A hexagon in the magnetic field B = 0.6

The vertices are (0, 0), (4, 1), (9, 3), (10, 4), (9, 5) and (0, 5). Bound the lowest eigenvalue λ₁ of the continuum (−i∇ − A)², with curl A = B and hard walls.

Bounds, including that on |A|, are rounded outwards (lower ones down, upper ones up). Percentages come from the printed bounds.

The flux is 0.6×34/2π = 3.25 quanta. Take A = B(0.1x − 0.7y + 1.9, 0.3x − 0.1y − 0.6).

corner | A/B | squared
(0, 0) | (1.9, −0.6) | 3.97
(4, 1) | (1.6, 0.5) | 2.81
(9, 3) | (0.7, 1.8) | 3.73
(10, 4) | (0.1, 2) | 4.01
(9, 5) | (−0.7, 1.6) | 3.05
(0, 5) | (−1.6, −1.1) | 3.77

So |A| ≤ 2.01B, and by the triangle inequality no √λₙ moves faster than 2.01 per unit of B. If the bound so carried for level n exceeds Ritz value n − 1, Lehmann–Goerisch restores tight lower bounds below n. Each step thus spends at least one level. At B = 0, where Lehmann–Goerisch starts the chain from Liu's bound on a higher level, 0.79420 ≤ λ₁ ≤ 0.79421. Each row carries one bound to the next field, checks it against the Ritz value below it, and encloses λ₁ there.

at the old B | new B | carried bound | Ritz | λ₁
λ₂₁ ≥ 9.730 | 0.01 | (√9.730 − 0.0201)² ≥ 9.605 | λ₂₀ ≤ 9.463 | 0.7942 to 0.7943
λ₁₉ ≥ 9.244 | 0.075 | (√9.244 − 0.13065)² ≥ 8.466 | λ₁₈ ≤ 8.421 | 0.7964 to 0.7965
λ₁₈ ≥ 8.407 | 0.08 | (√8.407 − 0.01005)² ≥ 8.348 | λ₁₇ ≤ 8.249 | 0.7967 to 0.7968
λ₁₇ ≥ 8.187 | 0.105 | (√8.187 − 0.05025)² ≥ 7.901 | λ₁₆ ≤ 7.820 | 0.7985 to 0.7986
λ₁₅ ≥ 7.638 | 0.17 | (√7.638 − 0.13065)² ≥ 6.932 | λ₁₄ ≤ 6.861 | 0.8056 to 0.8057
λ₁₄ ≥ 6.834 | 0.21 | (√6.834 − 0.0804)² ≥ 6.420 | λ₁₃ ≤ 6.390 | 0.8116 to 0.8117
λ₁₃ ≥ 6.375 | 0.225 | (√6.375 − 0.03015)² ≥ 6.223 | λ₁₂ ≤ 6.147 | 0.8142 to 0.8143
λ₁₂ ≥ 6.118 | 0.28 | (√6.118 − 0.11055)² ≥ 5.583 | λ₁₁ ≤ 5.552 | 0.8251 to 0.8252
λ₁₁ ≥ 5.519 | 0.315 | (√5.519 − 0.07035)² ≥ 5.193 | λ₁₀ ≤ 5.168 | 0.8333 to 0.8334
λ₁₀ ≥ 5.163 | 0.35 | (√5.163 − 0.07035)² ≥ 4.848 | λ₉ ≤ 4.821 | 0.8424 to 0.8425
λ₉ ≥ 4.797 | 0.4 | (√4.797 − 0.1005)² ≥ 4.366 | λ₈ ≤ 4.323 | 0.8570 to 0.8571
λ₈ ≥ 4.312 | 0.46 | (√4.312 − 0.1206)² ≥ 3.825 | λ₇ ≤ 3.792 | 0.8769 to 0.8770
λ₇ ≥ 3.784 | 0.52 | (√3.784 − 0.1206)² ≥ 3.329 | λ₆ ≤ 3.285 | 0.8994 to 0.8995
λ₆ ≥ 3.279 | 0.565 | (√3.279 − 0.09045)² ≥ 2.959 | λ₅ ≤ 2.921 | 0.9180 to 0.9181
λ₅ ≥ 2.918 | 0.6 | (√2.918 − 0.07035)² ≥ 2.682 | λ₄ ≤ 2.450 | 0.933427 to 0.933430

After 15 steps with 726 quintic functions (3.2 s), 0.933427 ≤ λ₁ ≤ 0.933430, a width of 0.0022% of the magnetic shift, which is about 0.933430 − 0.79420 = 0.13923. Also 1.354 ≤ λ₂ ≤ 1.355 and 1.863 ≤ λ₃ ≤ 1.864. The Landau bound λ₁ ≥ B reaches 64% of λ₁, and the diamagnetic bound, which is the field-free 0.79420, reaches 85%. Uncertified, the field-free state has the position covariance C ≈ [1.69, 0.204; 0.204, 0.591], so its shift B² det C/tr C ≈ 0.151 in the best linear gauge is 1.08 times the true one.